Closing an energy window from both sides: 6 electrons in 6 orbitals of the molecule CN[SiH3] with its N–Si bond stretched to 2.75 Å

The molecule CH₇NSi (SMILES CN[SiH3]), with its N–Si bond stretched from 1.72 to 2.75 Å. Bond lengths in Å: C–N 1.44; Si–H8 1.46. We keep 6 electrons in 6 localized RHF/cc-pVDZ orbitals, and freeze the other 28. Filled in the mean field: 1 = σ(C–N), 2 = σ(Si–H8), 3 = σ(N–Si). Empty: 4 = σ*(N–Si), 5 = σ*(Si–H8), 6 = σ*(C–N).

H = Σ h_pq E_pq + ½ Σ (pq|rs)(E_pq E_rs − δ_qr E_ps), where E_pq = a_p†a_q + b_p†b_q, and a and b annihilate up and down electrons. Our bounds are for this finite model, defined by these rounded integrals, with h_pq = h_qp, (pq|rs) = (qp|rs) = (rs|pq) and all others zero. Repulsion integrals under 10 were replaced by their mean field. All energies are in millihartree.
h11 = −2612, h22 = −1909, h33 = −2240, h44 = −1686, h55 = −1276, h66 = −1570, h12 = 6, h13 = −217, h14 = 34, h15 = 4, h16 = 260, h23 = −27, h24 = 67, h25 = 1, h34 = −283, h35 = 19, h36 = 72, h45 = 157, h46 = 39, h56 = −22
(11|11) = 739, (11|22) = 145, (11|33) = 422, (11|44) = 307, (11|55) = 159, (11|66) = 666, (22|22) = 592, (22|33) = 216, (22|44) = 282, (22|55) = 494, (22|66) = 140, (33|33) = 529, (33|44) = 386, (33|55) = 233, (33|66) = 406, (44|44) = 366, (44|55) = 288, (44|66) = 298, (55|55) = 459, (55|66) = 154, (66|66) = 659
(13|13) = 28, (14|14) = 19, (16|16) = 164, (24|24) = 17, (25|25) = 113, (34|34) = 117, (35|35) = 11, (36|36) = 20, (45|45) = 22, (46|46) = 13
(11|13) = 53, (11|14) = −47, (11|15) = 20, (11|16) = −49, (11|24) = −13, (11|25) = 13, (11|34) = 134, (11|35) = −24, (11|36) = −37, (11|45) = −31, (22|13) = −12, (22|14) = 18, (22|15) = −12, (22|16) = −16, (22|23) = −10, (22|25) = −80, (22|34) = −52, (22|35) = 32, (33|13) = 32, (33|16) = −100, (33|23) = 10, (33|24) = −21, (33|25) = 26, (33|34) = 120, (33|35) = −22, (33|36) = −13, (33|45) = −38, (44|16) = −66, (44|25) = 36, (44|34) = 29, (44|45) = −14, (55|13) = −10, (55|14) = 18, (55|15) = −10, (55|16) = −17, (55|25) = −64, (55|34) = −50, (55|35) = 26, (66|13) = 43, (66|14) = −42, (66|15) = 18, (66|16) = −22, (66|24) = −12, (66|25) = 12, (66|34) = 132, (66|35) = −24, (66|36) = −29, (66|45) = −30
(13|16) = −15, (13|34) = 24, (13|36) = −20, (13|46) = −11, (14|34) = −14, (14|46) = −11, (16|34) = −53, (16|45) = 11, (16|46) = −17, (23|25) = 13, (24|45) = 16, (25|34) = −11, (34|35) = −21, (34|36) = −11, (34|45) = −15, (36|46) = 12

We want a narrow window on the energy E of the lowest singlet. Is the lower bound or the trial state more at fault? The variational 2-RDM (two-electron reduced density matrix) lower bound, or bootstrap, is a semidefinite program. Its unknowns are the one- and two-body moments (expectation values), and it minimizes ⟨H⟩ under conditions that the true state meets. The moments that it finds, the minimizer, need not be those of any state. They can be taken real, and averaged over spin rotations. We start with the sum rules ⟨N⟩ = 6, ⟨E_pq N⟩ = 6⟨E_pq⟩ and ⟨S²⟩ = 0, and with ⟨O†O⟩ ≥ 0 for every O that removes two electrons (the P condition), adds two (Q) or moves one (G). At each step we try further conditions, going on to larger ones, up to a limit, if none gains much. We shortlist them by their results, and from that list keep the cheapest that gains at least nine tenths as much as the best. We then try some larger trial states, and take the smallest that would gain more than that condition did. As if full CI were out of reach, we allow at most 148 coefficients.

For orbital 1, say, α1 = a1†a1, β1 = b1†b1, α1′ = 1 − α1, n1 = E11, m1 = 2 − n1, S1 is its spin, and z1, s1 and d1 project on zero, single and double occupation. A configuration lists the number of electrons in each orbital. The upper bound comes from a cheap configuration-interaction (CI) trial state, here CI in the configurations 222000, 220200, 022002, 202020, 121101 and 220110, at −8633.413. Its main configurations, with their weights rounded down, are 222000 96.0%, 220200 2.1%, 202020 0.74%, 022002 0.61%, 121101 0.27%, 220110 0.14%. We start from the minimizer's likeliest configuration, and add others, now and later, in order of their gains in perturbation theory. Numbers are computed in floating point unless they are called proved. Proved bounds are rounded outwards. Unproved energies and gains can be off by 1 in their last digit, as we round them so that they add up. Working uses the printed numbers, an expectation value given without working uses the unrounded moments, and a 0 may be a small number rounded.

Step 1. P, Q and G give −8644.076, which leaves a gap of 10.663. We show a few of the moments, rounded, in units of 10⁻⁴. We mostly pick ones that differ a lot from the trial state's, or that a test below depends on.
moment | meaning | trial state | minimizer
m3 | holes in σ(N–Si) | 486 | 876
n4 | electrons in σ*(N–Si) | 471 | 904
m1n6 | holes in σ(C–N) times electrons in σ*(C–N) | 275 | 330
m2m3 | holes in σ(Si–H8) times holes in σ(N–Si) | 0 | 268
m3n4 | holes in σ(N–Si) times electrons in σ*(N–Si) | 914 | 1629
m3n6 | holes in σ(N–Si) times electrons in σ*(C–N) | 28 | 205
E43² | a pair from σ(N–Si) to σ*(N–Si) | −2869 | −3604
Against the trial state, the minimizer changes the terms of H that move no electrons by +21.56. Among the others, it saves most on moving a pair from σ(N–Si) to σ*(N–Si) (−8.60), then an electron from σ(C–N) to σ(N–Si) (−7.18), then two electrons from σ(C–N) and σ(N–Si) to σ*(N–Si) (−2.74).
With K = n4 + n5 + n6 electrons excited, ⟨K(K − 1)⟩/⟨K⟩ would be 1 for double excitations alone. It is 1.00 in the trial state and 1.68 in the minimizer, whose excitations come in larger bunches.

Erdahl's T1 condition is ⟨O†O + OO†⟩ ≥ 0 for any sum O of products of three annihilators. The three-body terms cancel. T2 is like T1, but for products of a creator followed by two annihilators. The negative eigenvalues of the whole T1 matrix, over spin orbitals, add up to −1354 in those units, with most weight on products of the orbitals 245 (23%), 136 (22%), 134 (6%) and 345 (5%). Those of T2 add up to −5668, led by 3†25 (6%), 4†16 (6%), 3†24 (5%) and 4†36 (4%).

To find the numbered tests, we scan thousands of simple inequalities at the minimizer, and pick a few that it breaks, favouring short ones with a large estimated gain.

(1) An odd number of electrons in σ(C–N), σ(N–Si) and σ*(C–N) leaves a net spin. With Y = m1 + m3 − n6 − 1 and T = S1 + S3 + S6, Y + 2Tz is odd, so its square is at least 1, and averaging over rotations gives 3Y² + 4T² ≥ 3.
⟨Y²⟩ = ⟨1 − m1 − m3 + 3 n6 + 2 z1 + 2 z3 + 2 d6 + 2 m1m3 − 2 m1n6 − 2 m3n6⟩ = 10000 − 232 − 876 + 3(187) + 2(79) + 2(390) + 2(78) + 2(97) − 2(330) − 2(205) = 9671
⟨T²⟩ = ⟨¾ s1 + ¾ s3 + ¾ s6 + 2 S1·S3 + 2 S1·S6 + 2 S3·S6⟩ = ¾(73) + ¾(96) + ¾(31) + 2(−39) + 2(−21) + 2(10) = 50
⟨3Y² + 4T² − 3⟩ = 3(9671) + 4(50) − 30000 = −787, which is impossible. The trial state gives 0.

(2) This tests the amplitude for moving an electron from σ*(N–Si) to σ*(Si–H8) with the T2 operators u = b3†a2a5, v = b2†a3a4 and w = b3†a2a4, writing (u,v) for ⟨u†v + vu†⟩.
(u,u) = ⟨α2β3′α5 + α2′β3α5′⟩ = ⟨½ m2 − ¼ m2m3 − ¼ m2n5 + ¼ m3n5 + ⅓ S2·S3 + ⅓ S2·S5 + ⅓ S3·S5⟩ = ½(187) − ¼(268) − ¼(353) + ¼(186) + ⅓(−2) + ⅓(0) + ⅓(−3) ≈ −16.9, which is already impossible
(v,v) = ⟨β2′α3α4 + β2α3′α4′⟩ = ⟨½ m3 − ¼ m2m3 + ¼ m2n4 − ¼ m3n4 + ⅓ S2·S3 + ⅓ S2·S4 + ⅓ S3·S4⟩ = ½(876) − ¼(268) + ¼(263) − ¼(1629) + ⅓(−2) + ⅓(−1) + ⅓(−38) ≈ 15.8
(w,w) = ⟨α2β3′α4 + α2′β3α4′⟩ = ⟨½ m2 − ¼ m2m3 − ¼ m2n4 + ¼ m3n4 + ⅓ S2·S3 + ⅓ S2·S4 + ⅓ S3·S4⟩ = ½(187) − ¼(268) − ¼(263) + ¼(1629) + ⅓(−2) + ⅓(−1) + ⅓(−38) ≈ 354
(u,v) = 0
(u,w) = ⟨−a5†a4α2′ + a5†a4β3′⟩ = ⟨−⅙ E54m2 + ⅓ E54m3 − ⅙ E52E24 − ⅙ E53E34⟩ = −⅙(−35) + ⅓(−318) − ⅙(−12) − ⅙(−150) ≈ −73
(v,w) = ⟨−a3†b3†b2a2⟩ = ⟨−½ E32²⟩ = −½(127) = −63.5
For O = 5u + 2v + w, (O,O) = 25(−16.9) + 4(15.8) + 354 + 20(0) + 10(−73) + 4(−63.5) ≈ −989, which is impossible. The trial state gives 113.

T2′ extends T2 by letting each of its two squares add its own single annihilators, on any of the same orbitals, to O. Braces limit O to some orbitals. Three sets in braces give the orbitals for each of O's three factors. Doublet or quartet limits O to that spin.
A condition's cost is its number of Lagrange multipliers: one for an equation or inequality, and r(r + 1)/2 for each spin block with r rows, which makes 2034 for P, Q and G. Its least eigenvalue is that of its matrix at the current minimizer, in the moments' units, with a row for each distinct product of operators. Its gain is the rise in the bound when we add it and solve again.
To search for good orbitals for a type of condition, we estimate the gains of many choices, solve with up to three of the most promising, and list the best. Other candidates may just take the orbitals of a numbered test. In all we solve with 16 conditions, and list 8.
condition | cost | least eigenvalue | gain
(1) alone | 1 | – | 0.873
(2) with any coefficients | 6 | −34 | 0.868
(1) for every choice of orbitals | 20 | – | 0.878
T1 on {2,4,5} | 37 | −34 | 1.072
quartet T2 on {2,3,5} | 45 | −32 | 0.523
T2 on {2,3}†{2,3}{4,5} | 172 | −40 | 0.958
quartet T2 on {3,4}†{1,3,5,6}{2,3,5,6} | 210 | −36 | 0.990
T2′ on {4,6}†{1,3}{4,6} | 336 | −40 | 0.906
We keep T1 on {2,4,5}, and the gap falls to 9.591.

We can also lower the upper bound. The trial state has 7 coefficients, one for each spin-adapted configuration, and we try some with more.
trial state | coefficients | fall in energy
the same CI with 121200 and 221100 added | 9 | 4.007
the same CI with 121200, 221100, 020202, 200220, 220101, 211110, 120201 and 002022 added | 16 | 5.914
CISD (up to two electrons moved from 222000) | 55 | 6.068
CI with at most two singly occupied orbitals | 110 | 3.688
We move to the same CI with 121200 and 221100 added, at −8637.420, and the gap falls to 5.584.

Step 2.
moment | meaning | trial state | minimizer
d4 | σ*(N–Si) doubly occupied | 319 | 399
m1m2 | holes in σ(C–N) times holes in σ(Si–H8) | 0 | 220
m2n6 | holes in σ(Si–H8) times electrons in σ*(C–N) | 0 | 229
E43² | a pair from σ(N–Si) to σ*(N–Si) | −3317 | −3562
E43E53 | electrons from σ(N–Si) to σ*(N–Si) and from σ(N–Si) to σ*(Si–H8) | 565 | 766
⟨K(K − 1)⟩/⟨K⟩ is 1.66, against 0.97 in the trial state.

The negative eigenvalues of T1 add up to −1340, led by 134 (8%), 345 (7%), 136 (6%) and 245 (6%). Those of T2 add up to −6415, led by 2†15 (3%), 1†26 (3%), 5†26 (3%) and 4†16 (2%).

(3) This tests the amplitude for moving two electrons from σ(N–Si) to σ*(N–Si) and σ*(Si–H8) with the T2 operators u = b5†a3a5, v = b4†a3a4 and w = b3†a4a5.
(u,u) = ⟨α3α5β5′ + α3′α5′β5⟩ = ⟨½ n5 − d5 + ⅔ S3·S5⟩ = 11
(v,v) = ⟨α3α4β4′ + α3′α4′β4⟩ = ⟨½ n4 − d4 + ⅔ S3·S4⟩ = 15
(w,w) = ⟨β3′α4α5 + β3α4′α5′⟩ = ⟨1 − ½ m3 − ½ n4 − ½ n5 + ¼ m3n4 + ¼ m3n5 + ¼ n4n5 + ⅓ S3·S4 + ⅓ S3·S5 + ⅓ S4·S5⟩ = 9502
(u,v) = ⟨−a4†b5†b4a5⟩ = ⟨⅔ S4·S5⟩ = −10
(u,w) = ⟨−a4†b5†b3a3⟩ = ⟨−½ E43E53⟩ = −383
(v,w) = ⟨a5†b4†b3a3⟩ = ⟨½ E43E53⟩ = 383
For O = 16u − 10v + w, (O,O) = 256(11) + 100(15) + 9502 − 320(−10) + 32(−383) − 20(383) = −2898, which is impossible. The trial state gives 547. Mixing in 2898/3445 ≈ 84% of the trial state would repair it, so alone it can close at most that much of the gap.

We can ask that a few orbitals have a positive reduced density matrix, with only the electron numbers and spins that the other orbitals can complete. Its higher moments are new unknowns, shared with any other condition on those orbitals. A density matrix has a row for each allowed state. Higher moments are chosen to make the least eigenvalue as large as possible, even where kept conditions share them.
We solve with 21 conditions, and list 9.
condition | cost | least eigenvalue | gain
(3) alone | 1 | – | 0.048
density matrix of {1,4,6} | 105 | −1.2 | 0.287
quartet T2 on {3,4}†{1,3,5,6}{2,3,5,6} | 210 | −14 | 0.217
T2 on {1,3,6} | 423 | −9.8 | 0.158
T2′ on {3,4,5,6}†{6}{1,3,4} | 673 | −18 | 0.232
quartet T2 on {2,3,4,5}†{1,3,4,5}{2,3,4,5} | 820 | −36 | 0.588
density matrix of {1,3,4,6} | 860 | −0.72 | 0.770
T1 on {1,3,4,5,6} | 875 | −43 | 0.879
T2′ on {1,3,5,6}†{3,6}{1,3,4,6} | 1921 | −23 | 0.586
We keep T1 on {1,3,4,5,6}, and the gap falls to 4.705.

trial state | coefficients | fall in energy
the same CI with 020202, 022200, 200220 and 220101 added | 13 | 1.932
the same CI with 020202, 022200, 200220, 220101, 121110, 211110, 202200 and 002022 added | 19 | 2.672
CI with a fixed number of electrons in each group of orbitals (2 in {1,6}, 2 in {2,5}, 2 in {3,4}) | 37 | −3.143
CISD (up to two electrons moved from 222000) | 55 | 2.061
We move to the same CI with 020202, 022200, 200220 and 220101 added, at −8639.352, and the gap falls to 2.773.

Step 3.
moment | meaning | trial state | minimizer
z2 | σ(Si–H8) empty | 77 | 86
m2n6 | holes in σ(Si–H8) times electrons in σ*(C–N) | 0 | 115
n5n6 | electrons in σ*(Si–H8) times electrons in σ*(C–N) | 0 | 112
E31 | an electron from σ(C–N) to σ(N–Si) | 159 | 209
E42n4 | an electron from σ(Si–H8) to σ*(N–Si), times electrons in σ*(N–Si) | 0 | −36
Against the trial state, the minimizer changes the terms of H that move no electrons by +7.14. Among the others, it saves most on moving an electron from σ(C–N) to σ(N–Si) (−1.63), then an electron from σ(N–Si) to σ*(N–Si) (−0.94), then a pair from σ(N–Si) to σ*(N–Si) (−0.89).
⟨K(K − 1)⟩/⟨K⟩ is 1.33, against 1.01 in the trial state.

The negative eigenvalues of T1 add up to −285, led by 235 (15%), 245 (10%), 345 (7%) and 146 (7%). Those of T2 add up to −1281, led by 4†25 (5%), 3†25 (5%), 2†34 (5%) and 4†34 (4%).

(4) This tests the amplitude for moving an electron from σ(Si–H8) to σ*(N–Si) with the T2 operators u = b2†a2a4, v = b2†a2a5 and w = b4†a2a4.
(u,u) = ⟨α2β2′α4 + α2′β2α4′⟩ = ⟨½ m2 − z2 + ⅔ S2·S4⟩ = ½(178) − 86 + ⅔(−1) ≈ 2.3
(v,v) = ⟨α2β2′α5 + α2′β2α5′⟩ = ⟨½ m2 − z2 + ⅔ S2·S5⟩ = ½(178) − 86 + ⅔(−2) ≈ 1.7
(w,w) = ⟨α2α4β4′ + α2′α4′β4⟩ = ⟨½ n4 − d4 + ⅔ S2·S4⟩ = ½(882) − 394 + ⅔(−1) ≈ 46
(u,v) = ⟨−a5†a4α2′ + a5†a4β2′⟩ = ⟨⅙ E54m2 − ⅓ E52E24⟩ = ⅙(−16) − ⅓(−3) ≈ −1.7
(u,w) = ⟨b4†b2α2′ − b4†b2α4⟩ = ⟨−½ E42n4 + ½ E42m2⟩ = −½(−36) + ½(−3) = 16.5
(v,w) = ⟨−a5†b4†b2a4⟩ = ⟨−⅙ E52n4 − ⅓ E42E54⟩ = −⅙(−19) − ⅓(0) ≈ 3.2
For O = 3u + v − w, (O,O) = 9(2.3) + 1.7 + 46 + 6(−1.7) − 6(16.5) − 2(3.2) ≈ −47, which is impossible. The trial state gives 36.

We solve with 20 conditions, and list 9. From a long list like this one we also drop some at random, but never the best of all.
condition | cost | least eigenvalue | gain
(4) with any coefficients | 6 | −4.0 | 0.014
T2 on {2,4}†{2}{4,5} | 46 | −4.0 | 0.014
T1 on {2,3,4,5} | 220 | −13 | 0.113
density matrix of {1,3,4,6} | 860 | −0.07 | 0.120
T2′ on {2,3,4,5}†{2,3,4}{2,3,4,5} | 2646 | −19 | 0.245
all of T1 | 2695 | −19 | 0.356
quartet T2 on {1,2,3,4,5}†{1,3,4,5,6}{2,3,4,5,6} | 2850 | −16 | 0.328
T2′ on {1,2,3,4,5} | 10455 | −49 | 0.374
T2′ on {2,3,4,5,6}†{3,4,5,6}{1,2,3,4,5} | 16513 | −46 | 0.592
We keep T2′ on {2,3,4,5,6}†{3,4,5,6}{1,2,3,4,5}, and the gap falls to 2.181.

trial state | coefficients | fall in energy
the same CI with 121110, 211110, 002022 and 202200 added | 19 | 0.740
CI with no singly occupied orbital (DOCI) | 20 | −10.638
the same CI with 121110, 211110, 002022, 202200, 211200, 220002, 120201 and 220020 added | 23 | 1.222
CISD (up to two electrons moved from 222000) | 55 | 0.129
We move to the same CI with 121110, 211110, 002022 and 202200 added, at −8640.092, and the gap falls to 1.441.

We stop here, as the conditions have grown too costly.

These three additions cost 17425. Leaving out each addition in turn would lose 0.000, 0.051 and 0.592. So T1 on {2,4,5} could now be dropped. For comparison, with the last trial state, P, Q and G would leave 1.677 with all of T1 at a cost of 2695, or 1.274 with all of T2′ at a cost of 30201.

For the conditions that we kept, the Lagrange multipliers write H as a constant plus terms with nonnegative expectation values (a sum-of-squares certificate, too long to print). Rounding them and the trial state, checking in exact arithmetic and rounding the result outwards proves −8641.534 ≤ E ≤ −8640.092.
Evaluating the certificate in the trial state shows where the remaining gap is, rounded so as to add up: 0.157 in P, 0.074 in Q, 0.317 in G, 0.186 in T1 on {1,3,4,5,6} and 0.707 in T2′ on {2,3,4,5,6}†{3,4,5,6}{1,2,3,4,5}. The other condition has under 0.001. Full CI, which is affordable here, gives −8641.350, so 1.258 of the gap is the trial state's own error.